Bazley's projection for a perturbed oscillator in two dimensions

(a) A particle in two dimensions has H = −∇² + V with V = V₀ + P, V₀ = r² and P = 1/(r² + 4) (ħ²/2m = 1). E₀ is its lowest energy with angular momentum ℓ = 3. Bound E₀ from below using only matrix elements of 1/P.
(b) As in (a), with V₀ = 4r².

Bounds are rounded outwards (lower ones down, upper ones up). Gaps and percentages come from the rounded numbers as printed.

(a) Writing ψ = r³e^(3iθ)f(r) makes f a radial function in 8 dimensions, with ∇²f = f″ + 7f′/r and weight r⁷.

With V₀ alone the levels are eₙ = 4n + 8, so E₀ ≥ 8. As P > 0, Cauchy–Schwarz gives P ≥ Σ|φᵢ⟩(M⁻¹)ᵢⱼ⟨φⱼ| over the first few eigenfunctions, with Mᵢⱼ = (φᵢ, φⱼ/P). This leaves all other levels unmoved. Here 1/P = r² + 4. In units of ‖φ₀‖², integrals are averages over e^(−r²), with ⟨rⁿ⁺²⟩/⟨rⁿ⟩ = (n + 8)/2.

Start with φ₀ = e^(−r²/2):
  M₀₀ = ⟨4 + r²⟩ = 4 + 4 = 8
The lowest level moves to 8 + 1/8 = 65/8, which is under e₁ = 12 and so bounds E₀.

Add φ₁ = (1 − r²/4)e^(−r²/2), of energy 12 and squared norm 1/4:
  M₀₁ = ⟨4 − r⁴/4⟩ = 4 − 5 = −1
  M₁₁ = ⟨4 − r² − r⁴/4 + r⁶/16⟩ = 4 − 4 − 5 + 15/2 = 5/2
On this span the operator is diag(e) + M⁻¹diag(‖φ‖²) = [[309/38, 1/76], [1/19, 230/19]]. Its characteristic equation 76E² − 1538E + 7481 = 0 has no root below 8.1314, which is under e₂ = 16 and so bounds E₀.

Add φ₂ = (1 − r²/2 + r⁴/20)e^(−r²/2), of energy 16 and squared norm 1/10:
  M₀₂ = ⟨4 − r² − 3r⁴/10 + r⁶/20⟩ = 4 − 4 − 6 + 6 = 0
  M₁₂ = ⟨4 − 2r² − r⁴/20 + r⁶/8 − r⁸/80⟩ = 4 − 8 − 1 + 15 − 21/2 = −1/2
  M₂₂ = ⟨4 − 3r² + 2r⁴/5 + 3r⁶/20 − r⁸/25 + r¹⁰/400⟩ = 4 − 12 + 8 + 18 − 168/5 + 84/5 = 6/5
On this span the operator is diag(e) + M⁻¹diag(‖φ‖²) = [[3383/416, 3/208, 1/416], [3/52, 315/26, 1/52], [5/208, 5/104, 3347/208]]. Its characteristic equation 832E³ − 30234E² + 353046E − 1319033 = 0 has no root below 8.13199, which is under e₃ = 20 and so bounds E₀.

Upper bound. Take f = (4 + r²)φ with φ = e^(−5r²/8), where the prefactor cancels the denominator of P. Averaging over the normalized φ², ⟨rⁿ⁺²⟩/⟨rⁿ⟩ = 2(n + 8)/5, so ⟨r²⟩ = 16/5, ⟨r⁴⟩ = 64/5 and ⟨r⁶⟩ = 1536/25. Then
  norm = ⟨r⁴ + 8r² + 16⟩ = 64/5 + 128/5 + 16 = 272/5
  kinetic = ⟨25r⁶/16 + 15r⁴/2 + 9r²⟩ = 96 + 96 + 144/5 = 1104/5
  potential = ⟨r⁶ + 8r⁴ + 17r² + 4⟩ = 1536/25 + 512/5 + 272/5 + 4 = 5556/25
and E₀ ≤ (1104/5 + 5556/25)/(272/5) = 2769/340 < 8.14412.

So 8.13199 ≤ E₀ ≤ 8.14412, a gap of 9.2% of the shift that P causes (0.132). Numerically (uncertified) E₀ ≈ 8.132088. On the same scale the lower bounds 8.00000, 8.12500, 8.13140 and 8.13199 miss it by 100%, 5.4%, 0.52% and 0.074%, and the upper by 9.1%.

(b) With V₀ alone the levels are eₙ = 2(4n + 8), so E₀ ≥ 16. Here 1/P = r² + 4. In units of ‖φ₀‖², integrals are averages over e^(−2r²), with ⟨rⁿ⁺²⟩/⟨rⁿ⟩ = (n + 8)/4.

Start with φ₀ = e^(−r²):
  M₀₀ = ⟨4 + r²⟩ = 4 + 2 = 6
The lowest level moves to 16 + 1/6 = 97/6, which is under e₁ = 24 and so bounds E₀.

Add φ₁ = (1 − r²/2)e^(−r²), of energy 24 and squared norm 1/4:
  M₀₁ = ⟨4 − r² − r⁴/2⟩ = 4 − 2 − 5/2 = −1/2
  M₁₁ = ⟨4 − 3r² + r⁶/4⟩ = 4 − 6 + 15/4 = 7/4
On this span the operator is diag(e) + M⁻¹diag(‖φ‖²) = [[663/41, 1/82], [2/41, 990/41]]. Its characteristic equation 41E² − 1653E + 16009 = 0 has no root below 16.17065, which is under e₂ = 32 and so bounds E₀.

Add φ₂ = (1 − r² + r⁴/5)e^(−r²), of energy 32 and squared norm 1/10:
  M₀₂ = ⟨4 − 3r² − r⁴/5 + r⁶/5⟩ = 4 − 6 − 1 + 3 = 0
  M₁₂ = ⟨4 − 5r² + 13r⁴/10 + 3r⁶/10 − r⁸/10⟩ = 4 − 10 + 13/2 + 9/2 − 21/4 = −1/4
  M₂₂ = ⟨4 − 7r² + 18r⁴/5 − r⁶/5 − 6r⁸/25 + r¹⁰/25⟩ = 4 − 14 + 18 − 3 − 63/5 + 42/5 = 4/5
On this span the operator is diag(e) + M⁻¹diag(‖φ‖²) = [[10123/626, 4/313, 1/626], [16/313, 7560/313, 6/313], [5/313, 15/313, 10057/313]]. Its characteristic equation 626E³ − 45357E² + 1055586E − 7856146 = 0 has no root below 16.17084, which is under e₃ = 40 and so bounds E₀.

Upper bound. Take f = (4 + r²)φ with φ = e^(−7r²/6), where the prefactor cancels the denominator of P. Averaging over the normalized φ², ⟨rⁿ⁺²⟩/⟨rⁿ⟩ = 3(n + 8)/14, so ⟨r²⟩ = 12/7, ⟨r⁴⟩ = 180/49 and ⟨r⁶⟩ = 3240/343. Then
  norm = ⟨r⁴ + 8r² + 16⟩ = 180/49 + 96/7 + 16 = 1636/49
  kinetic = ⟨49r⁶/9 + 308r⁴/9 + 484r²/9⟩ = 360/7 + 880/7 + 1936/21 = 808/3
  potential = ⟨4r⁶ + 32r⁴ + 65r² + 4⟩ = 12960/343 + 5760/49 + 780/7 + 4 = 92872/343
and E₀ ≤ (808/3 + 92872/343)/(1636/49) = 138940/8589 < 16.17651.

So 16.17084 ≤ E₀ ≤ 16.17651, a gap of 3.3% of the shift that P causes (0.171). Numerically (uncertified) E₀ ≈ 16.170857. On the same scale the lower bounds 16.00000, 16.16666, 16.17065 and 16.17084 miss it by 100%, 2.5%, 0.12% and under 0.1%, and the upper by 3.3%.